Choosing moments to bound the energy of acrylic acid in the Pariser–Parr–Pople model

The molecule is C₃H₄O₂, with the SMILES C=CC(=O)O. Its five heavy atoms, numbered in that order, have one π orbital each, and the four bonds are 1–2–3–4 and 3–5. The Hamiltonian is H = −t Σ hᵢⱼ + Σ εᵢnᵢ + U Σ nᵢ↑nᵢ↓ + Σ Vᵢⱼ(nᵢ − zᵢ)(nⱼ − zⱼ), where hᵢⱼ = Σσ (c†ᵢσ cⱼσ + h.c.) hops along a bond. Here t = 2.4 eV and U = 11.13 eV. The site energy εᵢ is −4 eV on oxygen 4, −12 eV on oxygen 5, and 0 elsewhere. The core charge zᵢ is 2 on atom 5, and 1 elsewhere. The geometry is idealized as flat, with bonds of 1.4 Å and 120° angles; 1–2–3–5 is trans. The last sum has each pair of atoms once. At r Å apart, Vᵢⱼ is the Mataga–Nishimoto form U/(1 + Ur/14.4) rounded to 0.01 eV, which at the shortest distances gives 5.35 eV at 1.40 Å, 3.87 eV at 2.425 Å and 3.52 eV at 2.80 Å.

E₀ is the lowest energy of this finite lattice model with six π electrons. Which of nine families of constraints raise a lower bound on it most?

Bounds are rounded outwards (lower ones down, upper ones up), and in the table of candidates, shares between 1.5% and 2% are rounded down. Unless stated otherwise, gaps and percentages come from the printed numbers.

The Hückel levels are −12.507, −5.229, −2.780, 0.781 and 3.736 eV, so six free electrons close a shell below a gap of 3.561 eV, at a total of −41.03 eV. With the interaction, the best determinant found, which breaks spin symmetry with |n↑ − n↓| up to 0.54, gives E₀ ≤ −23.73502 eV, and a numerical eigenvector of spin 0 over 100 determinants gives E₀ ≤ −24.71015 eV. Their difference, 0.97513 eV, serves as the correlation energy.

A ground state makes the matrix ⟨A†B⟩ positive semidefinite for A, B in any list of operators, and has ⟨A†(Σnᵢ − 6)⟩ = 0, so the least ⟨H⟩ under these conditions is a lower bound. The first list has 1, cᵢσ, nᵢ, nᵢ↑nᵢ↓, cᵢ↑cᵢ↓, the spins Sᵢ and their adjoints. Averaging over spin rotations leaves 80 unknown moments, and the bound is −28.40168 eV. No state has the optimal moments found. They make atom 3 empty, single and double with probabilities p₀ = 0.000, p₁ = 1.000 and p₂ = 0.000, for which Cauchy–Schwarz limits √(⟨h₂₃⟩² + ⟨h₃₄⟩² + ⟨h₃₅⟩²) to √(8p₁)(√p₀ + √p₂) = 0.00, yet they have √(0.840² + 1.691² + 0.659²) = 2.00.

At atom 3 the equations of motion are
  [c₃↑, H] = −2.4c₂↑ − 2.4c₄↑ − 2.4c₅↑ + 11.13n₃↓c₃↑ + φc₃↑,
  [n₃↓c₃↑, H] = 11.13n₃↓c₃↑ + φn₃↓c₃↑ − 2.4(n₃↓c₂↑ − S⁻₃c₂↓ + c†₂↓c₃↑c₃↓) − 2.4(n₃↓c₄↑ − S⁻₃c₄↓ + c†₄↓c₃↑c₃↓) − 2.4(n₃↓c₅↑ − S⁻₃c₅↓ + c†₅↓c₃↑c₃↓),
where φ = 5.35(n₂ − 1) + 5.35(n₄ − 1) + 5.35(n₅ − 2) + 3.87(n₁ − 1) is the potential of the other atoms.
They suggest some of these nine candidates, each taken together with adjoints, spin-rotated images and i ↔ j:
- Hubbard operators: nᵢ↓cᵢ↑ on the 5 atoms
- bond hops: c†ᵢσ cⱼσ′ on the 4 bonds
- bond pairs: cᵢσ cⱼσ′ on the 4 bonds
- spin-dressed electrons: Sᶻᵢcⱼ↑ + S⁻ᵢcⱼ↓ on the 4 bonds
- charge-dressed electrons: nᵢcⱼ↑ on the 4 bonds
- spin-3/2 operators: S⁺ᵢcⱼ↓ on the 4 bonds
- assisted hops: Σσ (nᵢ,−σ − ½)c†ᵢσ cⱼσ on the 4 bonds
- distant spin dressings: Sᶻᵢcₖ↑ + S⁻ᵢcₖ↓ on the 4 pairs i, k two bonds apart
- three-site density matrices: ρ ⪰ 0 on the 4 connected triples

Each round tries every candidate left. The table gives the share of the remaining gap that it closes, and the best is kept. A row ends when its family is kept. We stop after five rounds. Figures for sets whose bounds aren't printed use unrounded values.

candidate | round 1 | round 2 | round 3 | round 4 | round 5
Hubbard operators | 83% | 74% | 44%
bond hops | 93% | 69% | 20% | 1.6% | 1.7%
bond pairs | 59% | 44% | 0% | 0% | 0%
spin-dressed electrons | 0% | 90%
charge-dressed electrons | 64% | 40% | 29% | 33%
spin-3/2 operators | 0% | 63% | 4% | 0% | 0%
assisted hops | 55% | 29% | 2% | 5% | 5%
distant spin dressings | 0% | 12% | 37% | 24% | 50%
three-site density matrices | 96%

round | added | moments | largest block | seconds for the kept set | E₀ ≥ | gap/correlation energy
1 | three-site density matrices | 376 | 10 | 0.4 | −24.85548 | 15%
2 | spin-dressed electrons | 392 | 13 | 0.4 | −24.72403 | 1.4%
3 | Hubbard operators | 406 | 18 | 0.4 | −24.71788 | 0.79%
4 | charge-dressed electrons | 446 | 26 | 0.6 | −24.71535 | 0.53%
5 | distant spin dressings | 542 | 34 | 1.0 | −24.71277 | 0.27%

The spin-dressed electrons work together with the three-site density matrices: they raise the bound by under 0.001 eV in round 1, but by 0.13145 eV in round 2. Once the three-site density matrices are in, the gain from bond hops falls from 3.449 eV to 0.100 eV. Leaving one family out of the final set multiplies its gap by 9.0 (three-site density matrices), 4.1 (spin-dressed electrons), 2.3 (Hubbard operators), 2.3 (charge-dressed electrons) and 1.98 (distant spin dressings).

Here are some uncertified moments of the optima found, beside the trial state's.

moment | round 1 | round 2 | round 5 | trial state
⟨n₁⟩ | 0.952 | 0.940 | 0.941 | 0.941
⟨n₂⟩ | 1.014 | 1.007 | 1.005 | 1.005
⟨n₃⟩ | 0.787 | 0.782 | 0.781 | 0.781
⟨n₄⟩ | 1.398 | 1.413 | 1.411 | 1.412
⟨n₅⟩ | 1.848 | 1.859 | 1.861 | 1.861
⟨n₁↑n₁↓⟩ | 0.100 | 0.097 | 0.098 | 0.098
⟨n₂↑n₂↓⟩ | 0.154 | 0.150 | 0.150 | 0.150
⟨n₃↑n₃↓⟩ | 0.099 | 0.100 | 0.100 | 0.100
⟨n₄↑n₄↓⟩ | 0.423 | 0.439 | 0.438 | 0.438
⟨n₅↑n₅↓⟩ | 0.850 | 0.860 | 0.863 | 0.863
⟨h₁₂⟩ | 1.573 | 1.614 | 1.617 | 1.617
⟨h₂₃⟩ | 0.763 | 0.695 | 0.688 | 0.687
⟨h₃₄⟩ | 1.497 | 1.501 | 1.505 | 1.506
⟨h₃₅⟩ | 0.848 | 0.810 | 0.804 | 0.803
⟨S₁·S₂⟩ | −0.478 | −0.492 | −0.493 | −0.494
⟨S₂·S₃⟩ | −0.115 | −0.081 | −0.076 | −0.075
⟨S₃·S₄⟩ | −0.343 | −0.322 | −0.321 | −0.322
⟨S₃·S₅⟩ | −0.069 | −0.065 | −0.064 | −0.064

With the multipliers checked in interval arithmetic, the families kept give −24.71277 ≤ E₀ ≤ −24.71015 eV.